Raising a lower bound with cutting planes, one fixed square at a time: 7 electrons in 5 orbitals of the methylthiyl radical with its C–S bond stretched to 3.10 Å

The methylthiyl radical (CH₃S, SMILES C[S]), with its C–S bond stretched from 1.79 to 3.10 Å. Its heavy atoms lie along y. We keep 7 electrons in 5 atom-centred combinations of ROHF/6-31G* orbitals of the doublet, and freeze the other 18. They are 1 = s(S), 2 = p(C→S), 3 = p(S→C), 4 = px(S), 5 = pz(S).

Let a_p and b_p remove an up and a down electron from orbital p, and E_pq = a_p†a_q + b_p†b_q. Then H = Σ h_pq E_pq + ½ Σ (pq|rs) (E_pq E_rs − δ_qr E_ps) is defined by these rounded integrals, with h_pq = h_qp and (pq|rs) = (qp|rs) = (rs|pq). Any others are set to zero. That can drop small repulsion integrals, apart from their mean field, which we add to h. With that and the rounding, this H is only a model of the active space. Energies are in millihartree.
h11 = −3265, h22 = −1504, h33 = −2674, h44 = −2689, h55 = −2716, h12 = −16, h13 = −90, h23 = −32
(11|11) = 526, (11|22) = 183, (11|33) = 457, (11|44) = 470, (11|55) = 476, (22|22) = 600, (22|33) = 220, (22|44) = 183, (22|55) = 184, (33|33) = 458, (33|44) = 408, (33|55) = 412, (44|44) = 465, (44|55) = 418, (55|55) = 476
(13|13) = 94, (14|14) = 102, (15|15) = 104, (23|23) = 5, (34|34) = 26, (35|35) = 26, (45|45) = 26
(11|13) = −16, (11|23) = −9, (22|12) = −7, (22|13) = 35, (22|23) = −12, (33|13) = 25, (33|23) = −3, (44|13) = 5, (44|23) = −6, (55|13) = 5, (55|23) = −6
(12|13) = −5, (13|23) = 6, (14|34) = 8, (15|35) = 8

E₀ is the lowest energy of this finite-basis H for 7 electrons with total spin 1/2. ⟨H⟩ is linear in the moments γ_pq = ⟨E_pq⟩ and Γ(pq|rs) = ⟨E_pq E_rs⟩ − δ_qr γ_ps, the spin-free one- and two-electron reduced density matrices (RDMs). As H is real, we can take the state to be real, with γ_pq = γ_qp and Γ(pq|rs) = Γ(rs|pq) = Γ(qp|sr). Minimizing ⟨H⟩ over all values of the moments that meet a chosen set of necessary conditions is a semidefinite program, and gives a lower bound (the variational 2-RDM method, or bootstrap).

Our operators are the excitations E_pq, the triplet excitations M_pq = √6 b_p†a_q, the singlet pairs S_pq = b_q a_p + b_p a_q, the triplet pairs T_pq = √6 a_q a_p, the hole pairs S† and T†, and c_p = √2 a_p and c†. The square roots only clear fractions. Averaging a state over all directions of its spin leaves γ and Γ unchanged, so we always do so, for trial states too. Then γ and Γ determine the averages of our operators' products. Normal ordering gives
⟨E_pq†E_rs⟩ = δ_pr γ_qs + Γ(qp|rs)
⟨M_pq†M_rs⟩ = 3δ_pr γ_qs − Γ(qp|rs) − 2Γ(qs|rp)
⟨S_pq†S_rs⟩ = Γ(pr|qs) + Γ(ps|qr)
⟨T_pq†T_rs⟩ = Γ(pr|qs) − Γ(ps|qr)
For holes, add 2δ_pq w_rs + 2δ_rs w_pq − δ_ps w_rq − δ_rq w_ps to each Γ(pq|rs), where w = δ − γ.

The N-representability conditions that we impose are:
- Sum rules, two for the number of electrons and one for the total spin: R = Σ γ_pp − 7, R_pq = Σ_r Γ(pq|rr) − 6γ_pq and V = Σ Γ(pq|qp) + 12 are zero.
- Box bounds: 0 ≤ γ_pp ≤ 2, 0 ≤ Γ(pp|qq) ≤ 4, and any other γ is within ±1 and Γ within ±2.
- ⟨A†A⟩ ≥ 0 for each single operator A above.
- The square O†O has ⟨O†O⟩ ≥ 0 for every real combination O of the operators in a chosen basis, so that their moment matrix ⟨A†B⟩ is positive semidefinite. It has a block for each type of operator, and the constant 1 counts as type E. Complete blocks give the P (S, T), Q (S†, T†) and G (E, M) conditions.

This H is small enough to diagonalize, so we do that first. To make a trial state, we take the main kets of the exact lowest state, and optimize and round their amplitudes. This trial state, which we don't normalize, gives an upper bound. In its kets, pq creates the singlet pair a_p†b_q† + a_q†b_p†, pp creates a_p†b_p†, and a lone p creates a_p†.
ψ = 50|11 23 55 4⟩ + 25|11 33 55 4⟩ + 13|11 34 55 2⟩ + 12|11 22 55 4⟩ − 2|12 33 55 4⟩ − |13 22 55 4⟩ − |22 33 55 4⟩
Its energy is U ≈ −11395.647, and its correlation energy, counted from the determinant of its most occupied natural orbitals, is 66. The orbitals hold 2.00, 0.90, 1.10, 1.00 and 2.00 electrons. By the gap we mean U minus the lower bound, and by a gain or loss a rise or fall of the lower bound. We also solve with complete blocks beforehand, and use that bound and E₀ to judge our progress and decide when to stop.

We start with the operators that come nearest to annihilating ψ, those whose ⟨A†A⟩ in ψ is under 0.3 times its average over all states with this number and spin:
Block E: E12, E13, E14, E15, E34, E51, E52, E53, E54
Block M: M11, M12, M13, M14, M15, M32, M51, M52, M53, M54, M55
Block S: S22, S33, S34, S44
Block S†: all but S22†, S23†, S24† and S34†
Block T: T23
Block T†: all but T23†, T24† and T34†
Block c†: c1†, c5†
The bound is then −11772.

Instead of enlarging the basis, we now add cutting planes: single conditions ⟨O†O⟩ ≥ 0, in which O has up to 4 terms with fixed coefficients. The most violated cut on a few operators is the lowest eigenvector of their moment matrix at the minimizer. We also try 1 − θ times that matrix plus θ times the trial state's, which favours an O that nearly annihilates ψ. The eigenvectors are scaled and rounded to integers.

If the square averages to −v at the minimizer and to s in ψ, then moving the minimizer a fraction v/(v + s) of the way to ψ satisfies the cut. So its gain has the ceiling gap × v/(v + s). At each step we search all the operators, in the basis or not, for small sets that give a violated cut, and shortlist up to ten by cheap estimates that use ψ. We make their cuts for θ = 0, 0.5, 0.8 and 0.95, and discard any that the minimizer satisfies. We try the rest by solving again, and keep the best. Those that we show or work through are picked afterwards: the winner, and a random sample that favours cuts from the same set. Choices are made before rounding, and ties or very near ties are broken arbitrarily. Gains, losses and computed bounds follow from the rounded gaps, so a very small gain or loss shows as zero. Moments, matrix entries, weights and other diagnostics are each rounded from unrounded values, so they can disagree in the last digits, or show as zero when small. Numbers are computed in floating point unless they are called proved. Proved bounds are rounded outwards, and the windows between them come from the printed numbers, as do percentages. By the minimizer we mean the optimal moments, taken near their analytic centre if they aren't unique.

The dual solution is a certificate: it writes ⟨H⟩ as the bound plus nonnegative terms, such as weighted squares. A term's slack is its value in ψ, so the slacks add up to the gap and show where the bound, or ψ, falls short. In a tight certificate, an operator's square can therefore have a large weight only if the operator nearly annihilates ψ. A certificate's split into squares isn't unique, so squares that we quote in different places can come from different splits.

Step 1. The gap is 376. We try 17 cuts, and show 7.
The minimizer has Γ(13|44) = 2 (0.03 in ψ; coefficient 10 in ⟨H⟩, counting every term with this moment) and Γ(11|44) = 3.32 (2.00 in ψ). For A = M14 and B = M34,
⟨A†A⟩ = 3γ44 − 2Γ(11|44) − Γ(14|41) = 0.01
⟨A†B⟩ = −2Γ(13|44) − Γ(14|43) = −3.96, ⟨B†B⟩ = 3γ44 − 2Γ(33|44) − Γ(34|43) = 1.65
In ψ, these entries are 0.004; −0.06, 1.65.
θ | O | ⟨O†O⟩ | in ψ | ceiling | gain
0 | A + B | −6.3 | 1.5 | 304 | 74
0.5 | 2A + B | −14 | 1.4 | 342 | 99
0.95 | 5A + B | −38 | 1.2 | 364 | 105
0.5 | 2 E13 + E23 − E44 | −16 | 1.3 | 348 | 47
0 | 2 E13 − E44 | −5.0 | 0.89 | 319 | 66
0.8 | 2 M32 + M12 + M22 − M33 | −68 | 5.4 | 348 | 40
0.8 | 2 S22 − S12 − S23 | −30 | 1.0 | 364 | 54
We keep the square of 5 M14 + M34. Since M14 puts an electron into the nearly full s(S), it nearly annihilates ψ, and its square averages to only 0.0037 there.

Step 2. The gap is 270.6. We try 27 cuts, and show 7.
The minimizer has Γ(23|33) = −2 (0.45 in ψ; coefficient −6 in ⟨H⟩). For A = M32 and B = M33,
⟨A†A⟩ = 3γ22 − 2Γ(22|33) − Γ(23|32) = 1.10
⟨A†B⟩ = 3γ23 − 3Γ(23|33) = 9.00, ⟨B†B⟩ = 3γ33 − 3Γ(33|33) = 1.77
In ψ, these entries are 0.29; 0.65, 2.52.
θ | O | ⟨O†O⟩ | in ψ | ceiling | gain
0 | A − B | −15 | 1.5 | 246 | 15.0
0.8 | 2A − B | −30 | 1.1 | 261 | 14.9
0 | E21 − E22 | −4.0 | 2.0 | 180 | 28.0
0.8 | 2 E22 − E21 − E23 | −20 | 3.1 | 234 | 65.0
0.5 | S22 − S23 | −7.1 | 0.83 | 242 | 31.9
0.8 | S11† − S23† − S33† | −18 | 0.8 | 259 | 29.3
0.8 | 2 c1† + c2† + c3† | −7.5 | 0.55 | 252 | 43.9
We keep the square of 2 E22 − E21 − E23.

Step 3. The gap is 205.6. We try 18 cuts, and show 7.
Slack in each block or other part of the certificate, leaving out any that rounds to zero: box bounds 110, single operators 64, E 2, cuts 18, M 1, S 10, S† 1.
Terms with most slack, taking at most one from each block: the square of S22† with weight 56 has 29; 83(1 − γ23) has 27.
The minimizer has Γ(12|23) = 2 (−0.07 in ψ; coefficient 0 in ⟨H⟩) and Γ(13|32) = −2 (−0.02 in ψ; coefficient 12 in ⟨H⟩). For A = E13, B = E21 and C = E23,
⟨A†A⟩ = γ33 + Γ(13|31) = 0.116
⟨A†B⟩ = Γ(12|13) = 2, ⟨B†B⟩ = γ11 + Γ(12|21) = 1.00
⟨A†C⟩ = Γ(13|32) = −2, ⟨B†C⟩ = γ13 + Γ(12|23) = 2.13, ⟨C†C⟩ = γ33 + Γ(23|32) = 1.14
In ψ, these entries are 0.003; 0.02, 1.10; −0.016, −0.04, 1.83.
θ | O | ⟨O†O⟩ | in ψ | ceiling | gain
0 | A − B + C | −10 | 2.9 | 159 | 29.1
0.8 | 3A − B + C | −25 | 2.8 | 185 | 41.1
0.95 | 10A − B + C | −71 | 2.6 | 198 | 33.9
0.95 | 6 M12 + M31 | −57 | 2.1 | 198 | 15.6
0.95 | 7 M13 + M21 | −64 | 2.8 | 197 | 14.9
0.8 | 2 M32 − M33 | −26 | 1.1 | 197 | 8.6
0.8 | 2 S11† − S23† | −15 | 1.4 | 188 | 18.2
We keep the square of 3 E13 − E21 + E23. Since E13 puts an electron into the nearly full s(S), it nearly annihilates ψ, and its square averages to only 0.0029 there.

Step 4. The gap is 164.5. We try 21 cuts, and show 6.
The minimizer has Γ(12|22) = −1.04 (0.02 in ψ; coefficient −14 in ⟨H⟩) and γ12 = 0.99 (0.00 in ψ; coefficient −32 in ⟨H⟩). For A = S12† and B = S22†,
⟨A†A⟩ = 2 − γ11 − γ22 + Γ(11|22) + Γ(12|21) = 0.01
⟨A†B⟩ = −2γ12 + 2Γ(12|22) = −4.06, ⟨B†B⟩ = 4 − 4γ22 + 2Γ(22|22) = 0
In ψ, these entries are 0.003; 0.042, 0.52.
θ | O | ⟨O†O⟩ | in ψ | ceiling | gain
0 | A + B | −8.1 | 0.61 | 153 | 8.0
0.95 | 3A + B | −24 | 0.8 | 159 | 7.9
0 | E12 + E31 − E55 | −9.1 | 4.8 | 108 | 8.1
0.95 | 10 E13 + E23 − E55 | −69 | 1.9 | 160 | 4.7
0 | M15 + M25 + M35 | −16 | 1.8 | 148 | 28.8
0.8 | 2 c1† + c2† + c3† | −7.3 | 0.55 | 153 | 18.3
We keep the square of M15 + M25 + M35.

Step 5. The gap is 135.7. We try 17 cuts, and show 6.
Slack by part: box bounds 55, single operators 41, E 1, cuts 26, M 1, S 11, S† 1.
Terms with most slack: 47(2 − Γ(11|23)) has 31; the square of S22† with weight 50 has 26; the square of S22 + … with weight 86 has 11.
The minimizer has Γ(23|33) = −1.85 (0.45 in ψ; coefficient −6 in ⟨H⟩) and Γ(12|13) = −2 (0.02 in ψ; coefficient −10 in ⟨H⟩). For A = S11†, B = S23† and C = S33†,
⟨A†A⟩ = 4 − 4γ11 + 2Γ(11|11) = 0.16
⟨A†B⟩ = 2Γ(12|13) = −4, ⟨B†B⟩ = 2 − γ22 − γ33 + Γ(22|33) + Γ(23|32) = 1.96
⟨A†C⟩ = 2Γ(13|13) = −0.31, ⟨B†C⟩ = −2γ23 + 2Γ(23|33) = −5.70, ⟨C†C⟩ = 4 − 4γ33 + 2Γ(33|33) = 0.61
In ψ, these entries are 0.00; 0.036, 1.57; −0.01, −0.433, 0.1196.
θ | O | ⟨O†O⟩ | in ψ | ceiling | gain
0 | A + B + C | −17 | 0.9 | 129 | 8.9
0.95 | 2C + A + B | −27 | 0.3 | 134 | 13.3
0 | E22 − E23 − E33 | −7.4 | 1.6 | 112 | 7.3
0.5 | M32 − M33 | −15 | 1.5 | 123 | 9.2
0.8 | 2 S33† + S23† | −18 | 0.3 | 133 | 8.7
0.5 | T12† − T23† | −5.6 | 0.11 | 133 | 9.9
We keep the square of 2 S33† + S11† + S23†. To see why S33† and S23† go together, note that S33†|11 22 55 4⟩ = −S23†|11 23 55 4⟩. These kets have amplitudes 12 and 50 in ψ, so they cancel in S33† + 0.24 S23†. Its square averages to 0.0020 in ψ, against 0.12 for S33† alone.

Step 6. The gap is 122.4. We try 13 cuts, and show 5.
The minimizer has Γ(12|23) = 2 (−0.07 in ψ; coefficient 0 in ⟨H⟩) and Γ(13|22) = −0.97 (0.03 in ψ; coefficient 70 in ⟨H⟩). For A = T12† and B = T23†,
⟨A†A⟩ = 6 − 3γ11 − 3γ22 + Γ(11|22) − Γ(12|21) = 0.00
⟨A†B⟩ = 3γ13 + Γ(12|23) − Γ(13|22) = 2.78, ⟨B†B⟩ = 6 − 3γ22 − 3γ33 + Γ(22|33) − Γ(23|32) = 0
In ψ, these entries are 0; 0, 0.11.
θ | O | ⟨O†O⟩ | in ψ | ceiling | gain
0 | A − B | −5.6 | 0.11 | 120 | 8.1
0.5 | 2 E12 − E32 | −5.7 | 1.9 | 92 | 3.2
0 | S12† − S22† | −7.0 | 0.44 | 115 | 1.7
0.8 | 2 T23 − T12 + T13 | −20 | 2.8 | 107 | 2.5
0 | 2 T23 − T12 | −9.0 | 3.5 | 88 | 2.6
We keep the square of T12† − T23†.

Step 7. The gap is 114.3. We try 20 cuts, and show 6.
The minimizer has Γ(12|22) = 0.65 (0.02 in ψ; coefficient −14 in ⟨H⟩) and Γ(22|23) = 0.59 (0.22 in ψ; coefficient −24 in ⟨H⟩). For A = S22, B = S12 and C = S23,
⟨A†A⟩ = 2Γ(22|22) = 0.00
⟨A†B⟩ = 2Γ(12|22) = 1.30, ⟨B†B⟩ = Γ(11|22) + Γ(12|21) = 0.94
⟨A†C⟩ = 2Γ(22|23) = 1.18, ⟨B†C⟩ = Γ(12|23) + Γ(13|22) = −0.61, ⟨C†C⟩ = Γ(22|33) + Γ(23|32) = 1.38
In ψ, these entries are 0.122; 0.04, 0.90; 0.43, −0.04, 1.57.
θ | O | ⟨O†O⟩ | in ψ | ceiling | gain
0 | 2A − B − C | −8.8 | 1.0 | 103 | 10.6
0.8 | 3A − B − C | −14 | 0.7 | 109 | 11.3
0.95 | 6A − 2C − B | −40 | 0.6 | 113 | 0.6
0 | E15 + E35 | −1.6 | 0.84 | 75 | 2.9
0.95 | 15 M15 − M25 | −56 | 4.8 | 105 | 2.0
0 | T15 + T25 − T35 | −9.2 | 7.8 | 62 | 4.6
We keep the square of 3 S22 − S12 − S23. Note that S22|11 22 55 4⟩ = S23|11 23 55 4⟩. These kets have amplitudes 12 and 50 in ψ, so they cancel in S22 − 0.24 S23. Its square averages to 0.0055 in ψ, against 0.12 for S22 alone.

Step 8. The gap is 103.0. We try 13 cuts, and show 5.
The minimizer has Γ(11|33) = 1.03 (2.20 in ψ) and Γ(11|23) = 2 (1.34 in ψ; coefficient −18 in ⟨H⟩). For A = T13 and B = T12,
⟨A†A⟩ = Γ(11|33) − Γ(13|31) = 1.55
⟨A†B⟩ = Γ(11|23) − Γ(12|31) = 3.00, ⟨B†B⟩ = Γ(11|22) − Γ(12|21) = 2.804
In ψ, these entries are 3.30; 2.00, 2.69.
θ | O | ⟨O†O⟩ | in ψ | ceiling | gain
0 | 4A − 3B | −22 | 29 | 44 | 2.2
0.5 | B − A | −1.6 | 2.0 | 46 | 2.8
0 | S24 − S34 | −2.4 | 0.33 | 91 | 0.0
0.8 | T25 − T35 | −2.0 | 2.0 | 52 | 3.8
0.8 | c2 − c3 | −0.42 | 0.67 | 40 | 2.0
We keep the square of T25 − T35.

Step 9. The gap is 99.2. We try 21 cuts, and show 7.
The minimizer has Γ(12|55) = −1.23 (0.00 in ψ; coefficient 0 in ⟨H⟩) and γ55 = 1.25 (2.00 in ψ). For A = M15 and B = M25,
⟨A†A⟩ = 3γ55 − 2Γ(11|55) − Γ(15|51) = 0.086
⟨A†B⟩ = −2Γ(12|55) − Γ(15|52) = 1.81, ⟨B†B⟩ = 3γ55 − 2Γ(22|55) − Γ(25|52) = 1.37
In ψ, these entries are 0.0075; 0.006, 3.30.
θ | O | ⟨O†O⟩ | in ψ | ceiling | gain
0 | 3A − 2B | −15 | 13 | 53 | 0.7
0.5 | 3A − B | −8.7 | 3.3 | 72 | 1.0
0.8 | 6A − B | −17 | 3.5 | 82 | 1.1
0.95 | 23A − B | −36 | 7.0 | 83 | 1.0
0.8 | 6 E12 − 6 E13 + E55 | −22 | 3.4 | 86 | 1.1
0.95 | 21 E15 − E25 | −25 | 2.1 | 92 | 1.4
0.8 | M24 + M34 | −3.6 | 0.78 | 82 | 0.0
We keep the square of 21 E15 − E25.

Step 10. The gap is 97.8. We try 14 cuts, and show 5.
Slack by part: box bounds 27, single operators 30, E 1, cuts 28, S 11, S† 1.
Terms with most slack: the square of S22† with weight 46 has 24; 20(2 − Γ(11|23)) has 13; the square of S22 + … with weight 89 has 12.
The minimizer has Γ(23|44) = 2 (0.67 in ψ; coefficient −12 in ⟨H⟩). For A = E44, B = E23 and C = E32,
⟨A†A⟩ = γ44 + Γ(44|44) = 1.38
⟨A†B⟩ = Γ(23|44) = 2, ⟨B†B⟩ = γ33 + Γ(23|32) = 1.12
⟨A†C⟩ = Γ(23|44) = 2, ⟨B†C⟩ = Γ(23|23) = 0.00, ⟨C†C⟩ = γ22 + Γ(23|32) = 1.09
In ψ, these entries are 1; 0.67, 1.83; 0.67, 0.125, 1.63.
θ | O | ⟨O†O⟩ | in ψ | ceiling | gain
0 | 3A − 2B − 2C | −27 | 7.8 | 76 | 2.1
0.8 | 2A − B − C | −8.3 | 2.4 | 76 | 1.8
0.5 | 3 E44 − 2 E22 − 2 E32 | −20 | 2.3 | 88 | 1.3
0 | E23 − E44 | −1.5 | 1.5 | 49 | 1.1
0.5 | 3 S22† + 2 S23† | −29 | 0.1 | 97 | 0.7
We keep the square of 3 E44 − 2 E23 − 2 E32.

Step 11. The gap is 95.7. We try 15 cuts, and show 7.
The minimizer has Γ(12|22) = −0.34 (0.02 in ψ; coefficient −14 in ⟨H⟩) and γ23 = 1 (0.67 in ψ; coefficient −64 in ⟨H⟩). For A = S22†, B = S12† and C = S23†,
⟨A†A⟩ = 4 − 4γ22 + 2Γ(22|22) = 0
⟨A†B⟩ = −2γ12 + 2Γ(12|22) = −0.49, ⟨B†B⟩ = 2 − γ11 − γ22 + Γ(11|22) + Γ(12|21) = 0
⟨A†C⟩ = −2γ23 + 2Γ(22|23) = −1.00, ⟨B†C⟩ = −γ13 + Γ(12|23) + Γ(13|22) = −0.19, ⟨C†C⟩ = 2 − γ22 − γ33 + Γ(22|33) + Γ(23|32) = 1.09
In ψ, these entries are 0.52; 0.042, 0.00; −0.903, −0.072, 1.57.
θ | O | ⟨O†O⟩ | in ψ | ceiling | gain
0 | 2A + B + C | −5.3 | 0.06 | 95 | 17.5
0.8 | 3A + 2B + 2C | −15 | 0.1 | 95 | 19.3
0.95 | 5A + 3B + 3C | −38 | <0.1 | 96 | 18.6
0 | E11 − E23 − E32 | −1.6 | 2.4 | 38 | 3.9
0.95 | 14 E33 − 7 E11 − 4 E32 + 2 E23 | −28 | 1.1 | 92 | 0.0
0 | S22 − S23 + S33 | −3.2 | 0.05 | 94 | 3.8
0.5 | 3 T12† − T23† | −1.3 | 0.11 | 88 | 0.4
We keep the square of 3 S22† + 2 S12† + 2 S23†. Note that S22†|11 33 55 4⟩ = −S23†|11 23 55 4⟩. These kets have amplitudes 25 and 50 in ψ, so they cancel in S22† + 0.5 S23†. Its square averages to 0.0088 in ψ, against 0.52 for S22† alone.

Steps 12 to 19, showing only what we keep:
step | gap | θ | O | ⟨O†O⟩ | in ψ | ceiling | gain
12 | 76.4 | 0.8 | 5 M11 − M21 | −25 | 3.4 | 67 | 23.6
13 | 52.8 | 0.95 | 4 M23 − 4 M32 + 3 M33 | −44 | 5.3 | 47 | 9.9
14 | 42.9 | 0 | 2 T12† − T23† | −1.0 | 0.11 | 39 | 6.0
15 | 36.9 | 0 | S22† − S33† | −0.62 | 0.14 | 30 | 1.6
16 | 35.3 | 0.5 | 8 M15 − M25 | −4.0 | 3.7 | 18.3 | 1.6
17 | 33.7 | 0 | S14† + S34† | −0.27 | 0.14 | 22.2 | 0.4
18 | 33.3 | 0.8 | 9 E12 − 2 E32 + E55 | −41 | 7.9 | 27.9 | 1.3
19 | 32.0 | 0.5 | 15 M11 − M21 | −5.1 | 4.5 | 17.0 | 0.3

With 19 cuts, the bound is −11427.3 and the gap is 31.7. We stop here, because our limited search finds no candidate that gains much, though a wider one might. These are the cuts' weights in the final certificate, and what each is now worth:
step | gain when added | weight now | loss if removed now
1 | 105 | 0 | 0.0
2 | 65.0 | 0 | 0.0
3 | 41.1 | 2.0 | 43.0
4 | 28.8 | 0 | 0.0
5 | 13.3 | 0.50 | 12.6
6 | 8.1 | 0 | 0.0
7 | 11.3 | 9.4 | 59.2
8 | 3.8 | 0 | 0.0
9 | 1.4 | 0 | 0.0
10 | 2.1 | 0.083 | 1.8
11 | 19.3 | 4.1 | 57.6
12 | 23.6 | 0 | 0.0
13 | 9.9 | 0.44 | 11.0
14 | 6.0 | 10 | 4.9
15 | 1.6 | 3.0 | 0.7
16 | 1.6 | 1.2 | 1.5
17 | 0.4 | 8.0 | 2.0
18 | 1.3 | 0.031 | 1.1
19 | 0.3 | 0.084 | 0.3
Putting the cuts' terms into the basis instead (21 more operators), so that the solver can choose the coefficients, leaves a gap of 6.95.

Completing every block, which gives all of P, Q and G, would leave a gap of 2.960. Adding the T1 and T2 conditions as well, ⟨O†O + OO†⟩ ≥ 0 for every cubic O, would leave 0.241.

For a proof in whole numbers, we take the conditions that we chose, and leave out operators or split blocks wherever that loses little. We then search for whole numbers near their sum-of-squares certificate for 20⟨H⟩, by lattice reduction and simulated annealing, having found nothing good enough for 2⟨H⟩, 4⟨H⟩ or 10⟨H⟩. Each Gram matrix Z below is given by its lower triangle. It is positive semidefinite, since in Gaussian elimination every pivot is positive, and so Σ Z_AB ⟨A†B⟩ ≥ 0.

E53: 43
E52: 16 13
Pivots: 43, 7.0

M12: 174
M11: 70 142
M32: 75 22 33
Pivots: 174, 114, 0.09

S22: 299
S33: −126 56
Pivots: 299, 2.9

S13†: 2099
S11†: −130 1680
S55†: 80 520 576
S44†: 80 510 130 538
S12†: −56 105 0 0 308
S33†: 280 450 130 130 60 181
Pivots: 2099, 1672, 408, 373, 295, 5.1

S15†: 5434
S35†: 160 477
S25†: −329 −16 22
Pivots: 5434, 472, 2.0

T15†: 1629
T25†: −113 8
Pivots: 1629, 0.16

Single squares, with |O|² = O†O: 79|E43|² + 40|3 E13 − E21 + E23|² + |3 E44 − 2 E23 − 2 E32|² + |9 E12 − 2 E32 + E55|² + 8|4 M23 − 4 M32 + 3 M33|² + 27|8 M15 − M25|² + 189|3 S22 − S12 − S23|² + 855|S45†|² + 281|S34†|² + 143|S22†|² + 2625|S14†|² + 10|2 S33† + S11† + S23†|² + 83|3 S22† + 2 S12† + 2 S23†|² + 43|S22† − S33†|² + 160|S14† + S34†|² + 335|T45†|² + 746|T14†|² + 579|T13†|² + 194|2 T12† − T23†|²
Sum rules: −22935 R + 2306 R11 − 120 R13 + 97 R22 − 204 R23 + 4156 R33 + 3563 R44 + 3607 R55
Subtract the averages of all these from 20⟨H⟩. For example, these coefficients of 20⟨H⟩ split as follows:
γ23: −1280 = −2648 (single squares) + 32 (E) + 144 (S†) + 1224 (sum rules) − 32 (remainder)
Γ(11|23): −360 = −44 (M) − 112 (S†) − 204 (sum rules)
Γ(13|31): 1880 = −219 (single squares) + 2099 (S†)
Γ(14|41): 2040 = 2039 (single squares) + 1 (remainder)
Γ(15|51): 2080 = −1728 (single squares) + 5434 (S†) − 1629 (T†) + 3 (remainder)
Γ(35|53): 520 = 43 (E) + 477 (S†)
Γ(45|54): 520 = 520 (single squares)
The remainder is −228341 − 87γ11 + 16γ12 − 8γ13 − 32γ23 − γ33 − γ55 − 4Γ(12|22) + 2Γ(12|55) + 2Γ(13|22) + Γ(14|41) + 3Γ(15|51) + 37Γ(22|22) + 4Γ(23|33) − 12Γ(23|44) + 2Γ(44|44), which by the box bounds is at least −228631.
So E₀ ≥ −228631/20. The computed bound was −11427.3, so this shorter proof gives up 4.3.

With the trial state, we have proved −11431.6 ≤ E₀ ≤ −11395.6, a window of 36.0, or 55% of ψ's correlation energy. Our earlier diagonalization gave E₀ ≈ −11395.9, so the lower bound is off by 35.7 and the upper by 0.3.